Density-matrix bounds for quartet TlC as its bond stretches, (7e, 8o)

The bond length is set to r = 2, 2.3, 2.8, 3.3, 3.9, 4.6 and 5.7 Å. At each point H is the Coulomb Hamiltonian of 7 electrons in the 8 natural orbitals of a ⁴A₂ CASSCF/def2-SVP (core potential on Tl) solution, with 10 inner orbitals (5 a₁, 1 a₂, 2 b₁, 2 b₂) kept full. This finite model is defined by its integrals in double precision, and its lower bounds say nothing about the continuum.

Orbitals at 2.3 Å (C2v labels; main atomic weights):
1 (a₁): σ; Tl 6s 68%, C 2s 24%
2 (a₁): mixed σ; C 2s 55%, Tl 6s 24%
3 (a₁): σ; C 2p 74%, Tl 6p 15%
4 (b₁), 5 (b₂): π; C 2p 86%, Tl 6p 13%
6 (a₁): σ*; Tl 6p 57%, C 2p 20%
7 (b₁), 8 (b₂): π*; Tl 6p 78%, C 2p 13%

E(r) is H's lowest quartet eigenvalue, in millihartree (mEh) from −209.213 hartree. The correlation energy will mean its depth below Φ, the high-spin determinant of these orbitals with most weight in that state. How do the lower bounds hold up along this path, and what do they prove about its shape?

Energy bounds are rounded outwards (lower ones down, upper ones up). The gaps and percentages that follow come from the printed numbers, and are rounded up where marked ≤.

⟨H⟩ is linear in the one- and two-electron density matrices (the moments), so its minimum under conditions that every state obeys is a lower bound, here certified in interval arithmetic. The minimizing moments are called the optimum. With annihilators a, occupations n = a†a and their total N, ⟨B†B⟩ ≥ 0 for any linear combination B of monomials aa (D), a†a† (Q) or a†a (G). For aaa (T1) or a†aa (T2), the three-electron terms cancel in ⟨B†B + BB†⟩ ≥ 0. With S_z = S = 3/2, the sum rules are ⟨X(N↑ − 5)⟩ = ⟨X(N↓ − 2)⟩ = ⟨XS₊⟩ = 0 for X = 1 or a†a.

Full CI gives the trial state Ψ (⁴A₂), which is numerically exact, so the gaps below are the lower bounds' own slack.
r | natural occupations | weight of Φ | correlation energy | E ≤
2 Å | 1.98 1.95 1.01 0.99 0.99 0.03 0.03 0.03 | 0.94 | 54.1 | −26.928
2.3 Å | 1.98 1.95 1.00 0.99 0.99 0.03 0.03 0.03 | 0.94 | 51.2 | −51.674
2.8 Å | 1.98 1.95 0.99 0.98 0.98 0.05 0.04 0.04 | 0.93 | 51.3 | −33.350
3.3 Å | 1.97 1.95 0.96 0.96 0.96 0.09 0.06 0.06 | 0.89 | 55.4 | −3.970
3.9 Å | 1.96 1.95 1.00 1.00 0.99 0.05 0.03 0.03 | 0.94 | 37.3 | 18.183
4.6 Å | 1.95 1.95 1.00 1.00 1.00 0.05 0.02 0.02 | 0.95 | 36.3 | 22.698
5.7 Å | 1.95 1.95 1.00 1.00 1.00 0.05 0.02 0.02 | 0.95 | 36.5 | 24.113

Lower bounds, with each gap as a share of the correlation energy:
r | DQ | DQG | DQG+T1 | DQG+T1+T2
2 Å | −456 (793%) | −34.95 (15%) | −30.38 (6.4%) | −27.173 (0.45%)
2.3 Å | −549 (971%) | −59.86 (16%) | −54.78 (6.1%) | −51.917 (0.47%)
2.8 Å | −648 (1198%) | −41.44 (16%) | −36.11 (5.4%) | −33.567 (0.42%)
3.3 Å | −753 (1352%) | −11.72 (14%) | −6.53 (4.6%) | −4.156 (0.34%)
3.9 Å | −898 (2456%) | 15.66 (6.8%) | 17.448 (2.0%) | 18.150 (0.088%)
4.6 Å | −993 (2798%) | 22.162 (1.5%) | 22.597 (0.28%) | 22.693 (0.014%)
5.7 Å | −1091 (3055%) | 23.853 (0.71%) | 24.098 (0.041%) | 24.111 (≤ 0.0055%)
mean seconds | 0.3 | 0.5 | 1.0 | 7.2

Next is the DQG optimum, uncertified. An eigenvalue is the least value of a condition's mean square over B with coefficients of norm 1 (– if above −10⁻⁵).
r | DQG gap | largest difference from Ψ's occupations | T1 eigenvalue | T2 eigenvalue | gap closed by T1
2 Å | 8.022 | 0.021 | −0.012 | −0.014 | 57%
2.3 Å | 8.186 | 0.016 | −0.016 | −0.019 | 62%
2.8 Å | 8.09 | 0.022 | −0.023 | −0.026 | 66%
3.3 Å | 7.75 | 0.026 | −0.028 | −0.030 | 67%
3.9 Å | 2.523 | 0.048 | −0.0063 | −0.014 | 71%
4.6 Å | 0.536 | 0.012 | −0.0013 | −0.0073 | 81%
5.7 Å | 0.260 | 0.0071 | −0.00091 | −0.0062 | 94%

At 2.3 Å, where the DQG gap is largest in mEh, Ψ has the leading weights |22111000⟩ 0.938, |21201010⟩ 0.0060, |21210001⟩ 0.0060 (digits are occupations of that point's natural orbitals, in order). The DQG optimum violates T1, for example on orbitals 1 [σ] and 7, 8 [π*]. For B = a₈↑a₇↑a₁↓ (braces are anticommutators), {B†, B} = n₁↓n₇↑n₈↑ + (1−n₁↓)(1−n₇↑)(1−n₈↑) = 1 − n₁↓ − n₇↑ − n₈↑ + n₁↓n₇↑ + n₁↓n₈↑ + n₇↑n₈↑ has the mean 0.011 in Ψ, but −0.005 in that optimum. Alone, this inequality gives E ≥ −59.79, closing 0.9% of the gap.

That optimum also violates T2, for example on orbitals 1 [σ], 4, 5 [π] and 7, 8 [π*]. Take B₁ = a†₇↑a₅↑a₁↓ and B₂ = a†₄↑a₈↑a₁↓.
rounded mean of | Ψ | DQG
{B₁†, B₁} = n₁↓n₅↑(1−n₇↑) + (1−n₁↓)(1−n₅↑)n₇↑ = n₇↑ + n₁↓n₅↑ − n₁↓n₇↑ − n₅↑n₇↑ | 0.950 | 0.955
{B₂†, B₂} = n₁↓(1−n₄↑)n₈↑ + (1−n₁↓)n₄↑(1−n₈↑) | 0.014 | 0.001
{B₁†, B₂} = −[n₁↓ + (1−n₁↓)]a†₄↑a†₅↑a₈↑a₇↑ = −a†₄↑a†₅↑a₈↑a₇↑ | 0.067 | 0.087
In the last column the cross term's size exceeds the Cauchy–Schwarz limit √(0.955×0.001) = 0.031. For B = B₁ − 8B₂, ⟨B†B + BB†⟩ = 0.955 + 64×0.001 − 16×0.087 = −0.373, against 0.774 in Ψ. Alone, this 2×2 block gives E ≥ −59.80, closing 0.7% of the gap.

At 5.7 Å, Ψ has the leading weights |22111000⟩ 0.953, |02111200⟩ 0.017, |20111020⟩ 0.0084. The DQG optimum violates T2, for example on orbitals 1 [σ], 2 [σ*], 3 [Tl 6pσ] and 6 [C 2pσ]. Take B₁ = a†₃↑a₆↓a₂↓ and B₂ = a†₃↑a₆↓a₁↓.
rounded mean of | Ψ | DQG
{B₁†, B₁} = n₂↓(1−n₃↑)n₆↓ + (1−n₂↓)n₃↑(1−n₆↓) = n₃↑ − n₂↓n₃↑ + n₂↓n₆↓ − n₃↑n₆↓ | 0.0198 | 0.0176
{B₂†, B₂} = n₁↓(1−n₃↑)n₆↓ + (1−n₁↓)n₃↑(1−n₆↓) | 0.0035 | 0.0025
{B₁†, B₂} = [(1−n₃↑)n₆↓ − n₃↑(1−n₆↓)]a†₂↓a₁↓ = −(n₃↑ − n₆↓)a†₂↓a₁↓ | 0.0082 | 0.0079
In the last column the cross term's size exceeds the Cauchy–Schwarz limit √(0.0176×0.0025) = 0.0066. For B = B₁ − 2B₂, ⟨B†B + BB†⟩ = 0.0176 + 4×0.0025 − 4×0.0079 = −0.0040, against 0.0010 in Ψ. Alone, this 2×2 block, the better of two tried, gives E ≥ 23.893, closing 15% of the gap.

One point's lower bound and another's upper bound enclose E(5.7 Å) − E(2.3 Å), which the trial energies put at 75.787.
conditions | at least | at most | width over that
DQG | 23.853 − (−51.674) = 75.527 | 24.113 − (−59.86) = 83.973 | 11%
DQG+T1 | 24.098 − (−51.674) = 75.772 | 24.113 − (−54.78) = 78.893 | 4.1%
DQG+T1+T2 | 24.111 − (−51.674) = 75.785 | 24.113 − (−51.917) = 76.03 | 0.32%
DQG proves that 2.3 Å is the lowest of these points in this orbital space, whereas DQ cannot rule out 2 Å, 2.8 Å, 3.3 Å, 3.9 Å, 4.6 Å or 5.7 Å.